Casimir bounds for a Heisenberg magnet on an infinite chain with second-neighbour bonds

Site i has spin sᵢ and spin vector Sᵢ (ħ = 1). H is the sum of h over all shifts of the site numbers. Enclose the ground-state energy per site, e₀, for
  (a) h = 2S₁·S₂ + S₁·S₃, with all spins 1/2
  (b) h = 4S₁·S₂ + S₁·S₃, with all spins 1/2
  (c) h = 3S₁·S₂ + S₁·S₃, with all spins 1/2
  (d) h = 5S₁·S₂ + S₁·S₃, with all spins 1/2

(a) Giving each term its own lowest eigenvalue, e₀ ≥ −9/4. Larger blocks can do better, and the addition of angular momenta solves some of them. Translates of a term count as the same term.

If the spins of two groups of sites add up to p ≥ q, the scalar product of their spin vectors is at least −q(p + 1). Allowing stars (a site with some of its neighbours), write h as the sum of the left sides in
  (1/2)S₂·(S₁ + S₃) ≥ −(1/2)·(1/2)·2 = −1/2
  (1/2)S₃·(S₁ + S₂ + S₄ + S₅) ≥ −(1/2)·(1/2)·3 = −3/4
The shared terms add up: (1/2)·2 + (1/2)·2 = 2 for S₁·S₂; (1/2)·2 = 1 for S₁·S₃. So e₀ ≥ −5/4 = −1.25.

Over all pairs of a group with total spin S, Σ Sᵢ·Sⱼ = [S(S+1) − Σ sᵢ(sᵢ+1)]/2. Allowing fully connected groups, write h as the sum of the left sides in
  S₁·S₂ + S₁·S₃ + S₂·S₃ ≥ (3/4 − 3·(3/4))/2 = −3/4
Here 1·2 = 2 for S₁·S₂. So e₀ ≥ −3/4 = −0.75.

For an upper bound, take the state, repeated every two sites, with
  the singlet S₂·S₃ = −3/4
A bond between separate factors of the state gives ⟨Sᵢᶻ⟩⟨Sⱼᶻ⟩. Two cells give e₀ ≤ [2·(−3/4)]/2 = −3/4 = −0.75. The bounds meet, so e₀ = −3/4 = −0.75.

(b) Term by term, e₀ ≥ −15/4.

Allowing stars, write h as the sum of the left sides in
  (3/2)S₂·(S₁ + S₃) ≥ −(3/2)·(1/2)·2 = −3/2
  (1/2)S₃·(S₁ + S₂ + S₄ + S₅) ≥ −3/4
Here (3/2)·2 + (1/2)·2 = 4 for S₁·S₂; (1/2)·2 = 1 for S₁·S₃. So e₀ ≥ −9/4 = −2.25.

Allowing fully connected groups, write h as the sum of the left sides in
  S₂·(S₁ + S₃) ≥ −(1/2)·2 = −1
  S₁·S₂ + S₁·S₃ + S₂·S₃ ≥ −3/4
Here 1·2 + 1·2 = 4 for S₁·S₂. So e₀ ≥ −7/4 = −1.75. Allowing bipartite blocks (two groups with every bond between them) gains nothing.

For an upper bound, take the state, repeated every two sites, with
  the singlet S₂·S₃ = −3/4
Two cells give e₀ ≤ [4·(−3/4)]/2 = −3/2 = −1.5.

Hence −1.75 ≤ e₀ ≤ −1.5, a gap of 17% of the trial energy's depth below the spectrum's mean (at 0). A ring of 14 sites gives −1.615 (uncertified).

(c) Term by term, e₀ ≥ −3.

Allowing stars, write h as the sum of the left sides in
  S₂·(S₁ + S₃) ≥ −1
  (1/2)S₃·(S₁ + S₂ + S₄ + S₅) ≥ −3/4
Here 1·2 + (1/2)·2 = 3 for S₁·S₂; (1/2)·2 = 1 for S₁·S₃. So e₀ ≥ −7/4 = −1.75.

Allowing fully connected groups, write h as the sum of the left sides in
  (1/2)S₂·(S₁ + S₃) ≥ −1/2
  S₁·S₂ + S₁·S₃ + S₂·S₃ ≥ −3/4
Here (1/2)·2 + 1·2 = 3 for S₁·S₂. So e₀ ≥ −5/4 = −1.25. Allowing bipartite blocks gains nothing.

For an upper bound, take the state, repeated every two sites, with
  the singlet S₂·S₃ = −3/4
Two cells give e₀ ≤ [3·(−3/4)]/2 = −9/8 = −1.125.

Hence −1.25 ≤ e₀ ≤ −1.125, a gap of 11% of the trial energy's depth below the spectrum's mean (at 0). A ring of 14 sites gives −1.173.

(d) Term by term, e₀ ≥ −9/2.

Allowing stars, write h as the sum of the left sides in
  2S₂·(S₁ + S₃) ≥ −2·(1/2)·2 = −2
  (1/2)S₃·(S₁ + S₂ + S₄ + S₅) ≥ −3/4
Here 2·2 + (1/2)·2 = 5 for S₁·S₂; (1/2)·2 = 1 for S₁·S₃. So e₀ ≥ −11/4 = −2.75.

Allowing fully connected groups, write h as the sum of the left sides in
  (3/2)S₂·(S₁ + S₃) ≥ −(3/2)·(1/2)·2 = −3/2
  S₁·S₂ + S₁·S₃ + S₂·S₃ ≥ −3/4
Here (3/2)·2 + 1·2 = 5 for S₁·S₂. So e₀ ≥ −9/4 = −2.25. Allowing bipartite blocks gains nothing.

For an upper bound, take the state, repeated every two sites, with
  the singlet S₂·S₃ = −3/4
Two cells give e₀ ≤ [5·(−3/4)]/2 = −15/8 = −1.875.

Hence −2.25 ≤ e₀ ≤ −1.875, a gap of 20% of the trial energy's depth below the spectrum's mean (at 0). A ring of 14 sites gives −2.059.